The saturation field of the two-orbital Hubbard model on the dimerized zigzag ladder

Spin-½ electrons move on an infinite one-dimensional lattice with sites A and B in each cell. Each site i also has a second orbital, labelled i′. Each cell's bonds, with the far end's cell offset in brackets, are of three types:
  α (strong): A–B, with t = 1, t′ = 0.5
  β (weak): B–A(1), with t = 0.3, t′ = 0.15
  γ (second neighbours): A–A(1), B–B(1), with t = −0.3, t′ = −0.15
Each site has four bonds.

  H = Σ_bonds [−t T_ij − t′ T_i′j′] + Σ_sites [U d_i + U₂ d_i′ + ε′ n_i′ + U′ n_i n_i′],

with T_ij = Σ_σ (c†_iσ c_jσ + h.c.), n_i = n_i↑ + n_i↓ and d_i = n_i↑ n_i↓. Here U = 8, U₂ = 8, ε′ = 2 and U′ = 8. There are n = 2 electrons per site, or 4 per cell. A field adds −ω times the total Sᶻ. What is the least ω = ω_c at which the state with all spins up is a ground state?

Bounds are rounded outwards (lower ones down, upper ones up), and Lanczos's values of Δ up. Percentages come from the printed bounds.

A lower bound on ω_c. The polarized state cannot hop, and is an eigenstate of H with energy 10 per site. If one flipped spin changes H by Δ, a dilute gas of them wins for ω < −Δ. Apply S⁻_A − S⁻_B, summed over the cells R with phase exp(ikR) at k = π. Lanczos's recursion from this state has the diagonal elements 0, 8, 8, 8, 8 and squared couplings 4.72, 3906/1475, ≈3.0442, ≈1.8258. Numbers marked ≈ are rounded from exact fractions, which the later steps use. Two vectors give Δ = 4 − √(16 + 4.72) ≤ −0.5519, and further ones −0.5712, −0.5721 and −0.5721.
A larger basis has every configuration, up to translation, that H reaches in a few steps from a flip within one site. With 136 of them, the lowest Δ is about −2.294 at k = 0, −2.296 at π/6, −2.301 at π/3, −2.308 at π/2, −2.314 at 2π/3, −2.318 at 5π/6 and −2.320 at π. At k = π the proved bounds are:
steps | configurations | ω_c is at least
1 | 40 | 2.3167
2 | 72 | 2.3198
Going on to 392 configurations adds nothing at this precision.
The flip can also fall apart. A hole at k = 0 changes H by at most −10.9500, and a distant down electron at k = π by at most 14.7000, which together prove nothing.

An upper bound. Spread the terms of one cell of H − ωSᶻ − μ Σ (n_i + n_i′) over equivalent places in a cluster operator h, or in several (I, II, …). The whole is then a positive sum of symmetric copies of these, so if all spins up is lowest in each, it is an exact ground state. The table has the least ω for which this was proved, with each type of term's total shared equally and with the shares optimized. In equal sharing, each of several clusters counts once for every symmetric copy that it has per cell. All sites are equivalent. Sites are named by position, so B1 is site B of cell 1.
row | sites | bonds | equal weights | optimized | excess over 2.3198 | seconds
(a) | A0 B0; B0 A1; A0 A1 | 1α; 1β; 1γ | 5.212 | 2.912 | 26% | 0.3
(b) | A0 B0 A1 | 1α 1β 1γ | 2.658 | 2.393 | 3.2% | 2
(c) | A0 B0 A1 B1 | 2α 1β 2γ | 2.368 | 2.365 | 1.9% | 17

Row (c), with sites numbered from 1 as listed, has bonds α 12 34, β 23, γ 13 24. At ω = 2.37 and μ = 14.555, take
  h = −(T_12 + T_34)/2 − 0.5(T_1′2′ + T_3′4′)/2 − 0.3 T_23 − 0.15 T_2′3′ + 0.6(T_13 + T_24)/2 + 0.3(T_1′3′ + T_2′4′)/2 + 7.519(d_1 + d_4)/2 + 8.481(d_2 + d_3)/2 + 8.474(d_1′ + d_4′)/2 + 7.526(d_2′ + d_3′)/2 + 11.224(n_1 n_1′ + n_4 n_4′)/2 + 4.776(n_2 n_2′ + n_3 n_3′)/2 − 16.093(n_1′ + n_4′)/2 − 9.017(n_2′ + n_3′)/2 − 15.508(n_1 + n_4)/2 − 13.602(n_2 + n_3)/2 − 2.365(Sᶻ_1 + Sᶻ_4)/2 − 2.375(Sᶻ_2 + Sᶻ_3)/2 − 4.612(Sᶻ_1′ + Sᶻ_4′)/2 − 0.128(Sᶻ_2′ + Sᶻ_3′)/2.
All spins up has −42.96. With Sᶻ lower by ½, 1, 3/2, … the lowest levels exceed that by about 0.10, 0.003, 0.04, 0.01, 0.08, 0.04, 0.12, 0.10, 0.23, 0.73, 1.42, 2.54, 4.91, 6.01, 8.39, 9.48. So ω_c ≤ 2.37. The table's 2.365 has a separate certificate, not shown, with less rounded coefficients.

Result: 2.3198 ≤ ω_c ≤ 2.365. So no larger complex can lie more than 0.0452 per flip below the best of the trial states. The upper bound comes from the separate certificate for row (c).